Frustrating spins 1 on a pair of butterflies sharing a body site

All 7 sites have spin s = 1. H = Σ J Sᵢ·Sⱼ over 10 bonds:
J = 3 on 1–4, 1–5, 3–6, 3–7
J = 1 on 1–2, 2–3
J = x on 2–4, 2–5, 2–6, 2–7
As x rises from 0, bound the first point x* at which the ground state's total spin changes.

Bounds are rounded outwards (lower ones down, upper ones up), and the intercepts and slopes of the states' lines are rounded up. Percentages come from the printed bounds.

Write H = A + xB. For x ≤ 0, Lieb–Mattis applies to the sublattices {1,3} and {2,4,5,6,7}, of spins 2×1 = 2 and 5×1 = 5, so S = 3. Let E be the lowest energy with S = 3, and F that of the other 7 sectors. Certified diagonalization (<0.1 s) gives, at x = 0:
S | multiplets | energy ≥ | slope ⟨B⟩ ≤
0 | 36 | −17.365 | −2.127
1 | 91 | −18.359 | 0.669
2 | 105 | −18.892 | 2.163
3 | 84 | −19.395 | 3.589
4 | 49 | −12.623 | 3.788
5 | 21 | −5.557 | 3.683
6 | 6 | 4.127 | 3.953
The one sector left out has energy ≥ 13.999.

Split B into solvable pieces, with S(…) summing spins:
  S₂·S(4,5,6,7) ≥ −1×(4 + 1) = −5
So B ≥ −5. By Weyl, F ≥ −18.892 − 5x while E's state at x = 0 gives E ≤ −19.394 + 3.589x, so x* ≥ 0.502/8.589 ≥ 0.0584.

E and F are concave, so they lie above their chords and below their states' lines ⟨A⟩ + x⟨B⟩. The spin holds while one of E's lines is under F's chords, and has changed once one of F's lines is under E's chords. A coarse scan first finds the spin changed at x = 0.5, so start there.
x = 0.5: E ≥ −17.634 with line −19.351 + 3.437x, and F ≥ −18.785 (S = 1) with line −16.612 − 4.344x.
  −19.394 + 3.589x minus F's chord is −0.502 at 0 and 1.1855 at 0.5, so x* ≥ 0.5×0.502/1.6875 ≥ 0.14.
  −16.612 − 4.344x minus E's chord is 2.783 at 0 and −1.15 at 0.5, so x* ≤ 0.5×2.783/3.933 ≤ 0.36.
x = 0.3: E ≥ −18.329 with line −19.382 + 3.512x, and F ≥ −18.262 (S = 2) with line −18.871 + 2.033x.
  [0, 0.3] is safe: at worst, at 0.3, −18.328 < −18.262.
  −19.382 + 3.512x minus F's chord is −0.0664 at 0.3 and 1.159 at 0.5, so x* ≥ 0.3 + 0.2×0.0664/1.2254 ≥ 0.310.
  −18.871 + 2.033x minus E's chord is 0.0679 at 0.3 and −0.2205 at 0.5, so x* ≤ 0.3 + 0.2×0.0679/0.2884 ≤ 0.348.
x = 0.37: E ≥ −18.084 with line −19.374 + 3.489x, and F ≥ −18.235 (S = 0) with line −17.289 − 2.554x.
  −19.382 + 3.512x minus F's chord is −0.0664 at 0.3 and 0.15244 at 0.37, so x* ≥ 0.3 + 0.07×0.0664/0.21884 ≥ 0.321.
  −17.289 − 2.554x minus E's chord is 0.2738 at 0.3 and −0.14998 at 0.37, so x* ≤ 0.3 + 0.07×0.2738/0.42378 ≤ 0.346.
x = 0.33: E ≥ −18.2235 with line −19.3791 + 3.5021x, and F ≥ −18.2008 (S = 2) with line −18.8662 + 2.0168x.
  [0.3, 0.33] is safe: at worst, at 0.33, −18.223 < −18.201.
  −19.3791 + 3.5021x minus F's chord is −0.022607 at 0.33 and 0.151677 at 0.37, so x* ≥ 0.33 + 0.04×0.022607/0.174284 ≥ 0.3351.
  −17.289 − 2.554x minus E's chord is 0.09168 at 0.33 and −0.14998 at 0.37, so x* ≤ 0.33 + 0.04×0.09168/0.24166 ≤ 0.3452.
x = 0.35: E ≥ −18.1536 with line −19.3768 + 3.4954x, and F ≥ −18.184 (S = 0) with line −17.2965 − 2.5354x.
  −19.3791 + 3.5021x minus F's chord is −0.022607 at 0.33 and 0.030635 at 0.35, so x* ≥ 0.33 + 0.02×0.022607/0.053242 ≥ 0.3384.
  −17.2965 − 2.5354x minus E's chord is 0.090318 at 0.33 and −0.03029 at 0.35, so x* ≤ 0.33 + 0.02×0.090318/0.120608 ≤ 0.3450.
x = 0.34: E ≥ −18.1885 with line −19.378 + 3.4988x, and F ≥ −18.1806 (S = 2) with line −18.8644 + 2.0116x.
  [0.33, 0.34] is safe: at worst, at 0.34, −18.188 < −18.181.
  −19.378 + 3.4988x minus F's chord is −0.007808 at 0.34 and 0.03058 at 0.35, so x* ≥ 0.34 + 0.01×0.007808/0.038388 ≥ 0.3420.
x = 0.344: E ≥ −18.1745 with line −19.3775 + 3.4974x, and F ≥ −18.1726 (S = 2) with line −18.8637 + 2.0095x.
  [0.34, 0.344] is safe: at worst, at 0.344, −18.174 < −18.173.
  −19.378 + 3.4988x minus F's chord is −0.0018128 at 0.344 and 0.03058 at 0.35, so x* ≥ 0.344 + 0.006×0.0018128/0.0323928 ≥ 0.3443.

So 0.3443 ≤ x* ≤ 0.3450. The width is 0.20% of the lower end, and Weyl's bound reached 17% of that end. To first order in x, S = 2 would cross at (−18.892 + 19.395)/(3.589 − 2.163) ≈ 0.353. Classical spins start to cant near 0.429. Further diagonalization finds a ground state with S = 0 at x = 0.346; S = 1 at x = 0.5, 1, 1.5, 2, 3, 5 and 10.